Sturmian bounds for H₇⁶⁺ as an evenly spaced chain

Nuclei 1–7, each of charge 1, are fixed on the z axis at 0, 1, 2, 3, 4, 5 and 6. An electron in ℝ³, at distances r₁, …, r₇ from them, has H = −½Δ − 1/r₁ − … − 1/r₇ in atomic units. We enclose its ground energy E.

Bounds are rounded outwards (lower ones down, upper ones up), and the ratios Mv/v up for E's lower bound and down for its upper one. Gaps and percentages of −E come from the printed bounds.

The point group D∞h makes the sites within {1,7}, {2,6} and {3,5} equivalent. The table gives the distances Rᵢⱼ, the potential of the other charges Zⱼ, and ⟨H⟩ (rounded up) in each nucleus's own 1s orbital. Distances, overlaps and matrices are shown rounded, but used unrounded.
site | to 1 | to 2 | to 3 | to 4 | to 5 | to 6 | to 7 | Σ Zⱼ/Rᵢⱼ | 1s energy
1 | 0 | 1 | 2 | 3 | 4 | 5 | 6 | 2.45 | −2.64
2 | 1 | 0 | 1 | 2 | 3 | 4 | 5 | 3.28 | −3.21
3 | 2 | 1 | 0 | 1 | 2 | 3 | 4 | 3.58 | −3.48
4 | 3 | 2 | 1 | 0 | 1 | 2 | 3 | 3.67 | −3.56
Site 4 gives E ≤ −3.56, and merging all 7 units of charge gives E ≥ −24.5.

In the inner product of −½Δ + k²/2, k/rᵢ = Σₙ Pᵢₙ/n, where Pᵢₙ projects on the n² Sturmians of shell n about site i (hydrogen orbitals, all with exponent k). So H ≥ −k²/2 exactly when K = Σ ZᵢPᵢₙ/n is at most k (Birman–Schwinger). Past shell N, replacing 1/n by 1/(N+1) raises K and gives a lower bound on E, while replacing it by 0 gives an upper bound. As Σₙ Pᵢₙ = 1, either leaves a finite matrix.

For N = 1, K ≤ 3.5 + ½Σ ZᵢPᵢ₁, and that sum's nonzero eigenvalues are those of Mᵢⱼ = S(Rᵢⱼ)Zⱼ, with the overlap S(R) = (1+kR)e^(−kR). For a positive v, the top one lies between the least and greatest (Mv)ᵢ/vᵢ (Collatz–Wielandt). At k = 4.1, S(1) = 0.085, S(2) = 0.0025 and the rest are under 0.0005. Here are M, with its columns summed over equivalent sites, and a v:
M | 1,7 | 2,6 | 3,5 | 4 | v | Mv/v
1 | 1.000 | 0.085 | 0.003 | <0.001 | 1 | 1.088
2 | 0.085 | 1.000 | 0.085 | 0.003 | 1 | 1.172
3 | 0.003 | 0.085 | 1.003 | 0.085 | 1 | 1.175
4 | <0.001 | 0.005 | 0.169 | 1 | 1 | 1.175
So K ≤ 3.5 + 1.175/2 ≤ 4.1, and E ≥ −8.405.
For the upper bound, K ≥ Σ ZᵢPᵢ₁. At k = 1.9, S(1) = 0.434, S(2) = 0.107, S(3) = 0.022, S(4) = 0.0043, S(5) = 0.00079 and the rest are under 0.0005. Here are M, with its columns summed over equivalent sites, and a v:
M | 1,7 | 2,6 | 3,5 | 4 | v | Mv/v
1 | 1.000 | 0.435 | 0.112 | 0.022 | 2 | 1.920
2 | 0.435 | 1.004 | 0.456 | 0.107 | 3 | 2.045
3 | 0.112 | 0.456 | 1.107 | 0.434 | 4 | 1.939
4 | 0.045 | 0.215 | 0.867 | 1 | 4 | 2.050
So K reaches 1.920 ≥ 1.9, and E ≤ −1.805.

More shells, with k tuned, give these bounds in interval arithmetic. Only functions invariant under D∞h are needed, as the ground state is positive.
N | functions | tail 7/(N+1) | lower | upper | gap/(−E) | time
1 | 4 | 7/2 | −8.33 | −1.89 | 159% | 20 ms
2 | 11 | 7/3 | −5.38 | −2.55 | 70% | 20 ms
3 | 22 | 7/4 | −4.58 | −3.13 | 36% | 20 ms
4 | 36 | 7/5 | −4.28 | −3.48 | 20% | 20 ms
6 | 75 | 1 | −4.11 | −3.89 | 5.4% | 20 ms
8 | 128 | 7/9 | −4.076 | −4.011 | 1.6% | 30 ms
12 | 276 | 7/13 | −4.064 | −4.050 | 0.35% | 60 ms
16 | 480 | 7/17 | −4.0615 | −4.0562 | 0.13% | 0.1 s
20 | 740 | 1/3 | −4.0606 | −4.0578 | 0.069% | 0.5 s
From N = 12 to 20 the gap falls like N^−3.2. The upper bound passes site 4's −3.56 by N = 6. An uncertified Ritz calculation in 301 Gaussians gives −4.0595.

A cut only misprices the weight beyond it. Here, uncertified, are the N = 20 trial state's weights ⟨Pᵢₙ⟩ in percent, the Gaussians' ⟨1/rᵢ⟩ = −∂E/∂Zᵢ, and the same derivative of the N = 2 lower bound.
site | n=1 | 2 | 3 | 4 | 5 | 6 | 7 | n>7 | ⟨1/rᵢ⟩ | at N=2
1 | 0.9 | 3.6 | 9.5 | 16.0 | 19.7 | 18.3 | 12.8 | 19.2 | 0.375 | 0.963
2 | 8.4 | 14.5 | 21.3 | 20.3 | 15.5 | 9.2 | 4.7 | 6.1 | 0.613 | 1.19
3 | 29.2 | 26.9 | 22.4 | 10.7 | 6.1 | 1.9 | 1.2 | 1.6 | 0.993 | 1.45
4 | 43.7 | 31.1 | 17.9 | 3.5 | 2.7 | <0.1 | 0.5 | 0.6 | 1.21 | 1.56
So ⟨−½Δ⟩ ≈ −4.060 + 2×0.375 + 2×0.613 + 2×0.993 + 1.21 ≈ 1.1. Cutting only some sites from 20 shells to 2 drops the lower bound from −4.061 to −4.645 for {1,7} (14% of −E), −4.371 for {2,6} (7.6%), −4.179 for {3,5} (2.9%) and −4.082 for {4} (0.52%).

Changing the charge of {4}, at N = 20:
charge | E
0.25 | [−3.3238, −3.3204]
0.5 | [−3.5355, −3.5326]
0.75 | [−3.7789, −3.7762]
1 | [−4.0606, −4.0578]
1.25 | [−4.3866, −4.3831]
1.5 | [−4.7614, −4.7563]
E is concave in it, with slope −⟨1/r₄⟩. So the chords from 1 to 0.75 and 1.25 prove 1.1 ≤ ⟨1/r₄⟩ ≤ 1.32.